Free energy of the hard-core lattice gas on the martini lattice with two types of bond

The infinite martini lattice has sites A, B, C and D in each cell (x,y). With a bare letter meaning cell 0, the bonds of type 1 are the translates of A–B, A–C, A–D(0,−1), B–C and B–D(−1,0); those of type 2 are the translates of C–D. Each site holds n = 0 or 1 particles. The Boltzmann weight has a factor (1 − nᵢnⱼ) for each bond of type 1, 3^(nᵢnⱼ) for each bond of type 2 and 2^nᵢ for each site. Z sums these weights on a box of N sites with free boundaries. Bound p = lim (ln Z)/N, which is −βf per site.

Bounds are rounded outwards (lower ones down, upper ones up). Gaps and percentages come from the printed numbers.

Give the states 0, 1 independent probabilities (1, 0) on A and B; (1/6, 5/6) on C and D, which breaks no exclusion. By Gibbs–Bogoliubov, p is at least any state's entropy plus its mean log weight, here 0.2253 + (25/144) ln 3 + (5/12) ln 2, so p ≥ 0.7048.

Order the sites by y, then x, then letter, and write the weight as a product of one factor W per site, which depends on that site and on a few earlier ones, its shield. Summing over the last site turns its W into a number R(shield), and so on backwards, so each site multiplies Z by between min R and max R. Moving a positive factor from some sites in one W to their translates in another leaves p unchanged, and can make R more even. Each site is numbered 0, and its shield 1, 2, … is the first k of its list, but always includes those before the semicolon, with which it interacts.
A: D(0,−1); D(−1,0), D(1,−1), D(2,−1), D(3,−1), D(−2,0), D(4,−1), D(−3,0)
B: A, D(−1,0); D(1,−1), D(2,−1), D(3,−1), D(−2,0), D(4,−1), D(−3,0)
C: B, A; D(1,−1), D(−1,0), D(2,−1), D(3,−1), D(−2,0), D(4,−1)
D: C; D(1,−1), D(−1,0), D(2,−1), D(3,−1), D(−2,0), D(4,−1), D(−3,0)
States that break an exclusion within the shield cannot occur, and are left out.

With nothing moved, only the sites that interact with site 0 matter.
A: W = (1 − n₀n₁) · 2^n₀, so R(0) = 1 + 2 = 3, R(1) = 1.
B: W = (1 − n₀n₁)(1 − n₀n₂) · 2^n₀, so R(00) = 1 + 2 = 3, R(01) = R(10) = R(11) = 1.
C: With the exclusion already obeyed on 1–2, W = (1 − n₀n₁)(1 − n₀n₂) · 2^n₀, so R(00) = 1 + 2 = 3, R(01) = R(10) = 1.
D: W = 3^(n₀n₁) · 2^n₀, so R(0) = 1 + 2 = 3, R(1) = 1 + 6 = 7.
Hence 1 × 1 × 1 × 3 ≤ e^(4p) ≤ 3 × 3 × 3 × 7, and 0.274 ≤ p ≤ 1.311.

At k = 1, move factors from 1 of A to 0 of D; 1 of B to 0 of A; 2 of B to 0 of D; 2 of C to 0 of A; 1 of C to 0 of B and 1 of D to 0 of C.
A: W = (1 − n₀n₁) · 2^n₀ · (37/28)^n₁ · (17/20)^n₀ · (4/21)^n₀, so R(0) = 1 + 34/105 = 139/105, R(1) = 37/28.
B: W = (1 − n₀n₁)(1 − n₀n₂) · 2^n₀ · (20/17)^(n₁ + n₂) · (4/21)^n₀, so R(00) = 1 + 8/21 = 29/21, R(01) = R(10) = 20/17, R(11) = 400/289.
C: With the exclusion already obeyed on 1–2, W = (1 − n₀n₁)(1 − n₀n₂) · 2^n₀ · (21/4)^(n₁ + n₂) · (17/8)^n₀, and R = 1 + 17/4 = 21/4 always.
D: W = 3^(n₀n₁) · 2^n₀ · (28/37)^n₀ · (17/20)^n₀ · (8/17)^n₁, so R(0) = 1 + 1.286 = 2.286, R(1) = 0.471 + 1.816 = 2.287.
Hence, rounding outwards, 37/28 × 20/17 × 21/4 × 2.286 ≤ e^(4p) ≤ 139/105 × 400/289 × 21/4 × 2.287, and 0.731 ≤ p ≤ 0.773.

At k = 2, move factors from 1 of A to 0 of D; 2 of A to 0 of D; 1 of B to 0 of A; 2 of B to 0 of D; 2 of C to 0 of A; 1 of C to 0 of B; 1 of D to 0 of C and 1,2 of B to 0,2 of A.
A: W = (1 − n₀n₁) · 2^n₀ · (143/107)^n₁ · (24/25)^n₂ · (23/32)^(n₀ − n₀n₂) · (8/41)^n₀, so R(00) = 1 + 0.280 = 1.280, R(01) = 0.960 + 0.375 = 1.335, R(10) = 1.336, R(11) = 1.283.
B: W = (1 − n₀n₁)(1 − n₀n₂) · 2^n₀ · (32/23)^(n₁ − n₁n₂ + n₂) · (8/41)^n₀, so R(00) = 1 + 16/41 = 57/41, R(01) = R(10) = R(11) = 32/23.
C: With the exclusion already obeyed on 1–2, W = (1 − n₀n₁)(1 − n₀n₂) · 2^n₀ · (41/8)^(n₁ + n₂) · (35/17)^n₀, so R(00) = 1 + 70/17 = 87/17, R(01) = R(10) = 41/8.
D: W = 3^(n₀n₁) · 2^n₀ · (107/143)^n₀ · (25/24)^n₀ · (23/32)^n₀ · (17/35)^n₁, so R(00) = R(01) = 1 + 1.120 = 2.120, R(10) = R(11) = 0.4857 + 1.6326 ≈ 2.118.
Hence, rounding outwards, 1.280 × 57/41 × 87/17 × 2.118 ≤ e^(4p) ≤ 1.337 × 32/23 × 41/8 × 2.121, and 0.739 ≤ p ≤ 0.752.

Next, arbitrary moved factors are optimized for each side separately, the lower one by a local search. The upper bound is then the Markov entropy decomposition, which replaces the entropy per site by that of a site given its shield. Gaps are relative to Δ ≈ 0.745, the midpoint of the best bounds.
k | shield states | p ≥ | p ≤ | gap/Δ | time
1 | 11 | 0.7406 | 0.7473 | 0.90% | 0.1 s
2 | 15 | 0.7440 | 0.7457 | 0.23% | 0.1 s
3 | 30 | 0.74485 | 0.74521 | 0.048% | 0.1 s
4 | 58 | 0.745015 | 0.745090 | 0.010% | 0.2 s
5 | 116 | 0.745055 | 0.745072 | 0.0023% | 0.2 s
6 | 232 | 0.7450627 | 0.7450669 | 0.00056% | 0.3 s
7 | 464 | 0.74506483 | 0.74506556 | 9.8×10⁻⁵% | 0.6 s
8 | 928 | 0.74506516 | 0.74506536 | 2.7×10⁻⁵% | 2 s

The Bethe approximation, 0.7523, lies 0.97% of Δ above the best upper bound. At k = 7, the upper bound is 1.311 with nothing moved, 0.74724 with one-site factors, 0.7450997 with pairs, 0.74506571 with triples and 0.74506556 with four-site factors, as with all factors.

The local distribution that attains the k = 8 upper bound has, uncertified, ⟨nᵢnⱼ⟩ = 0.512 on type 2 and ⟨nᵢ⟩ = 0.380, against 0.694 and 0.417 in the product state. With the weight 2^(nᵢ) changed to w^(nᵢ), w = 1000/501 gives p ≤ 0.74430628 and w = 501/250 gives p ≤ 0.74582483. As p is convex in ln w, with slope ⟨nᵢ⟩, chords to p ≥ 0.74506516 prove 0.37981 ≤ ⟨nᵢ⟩ ≤ 0.38022, averaged over sites.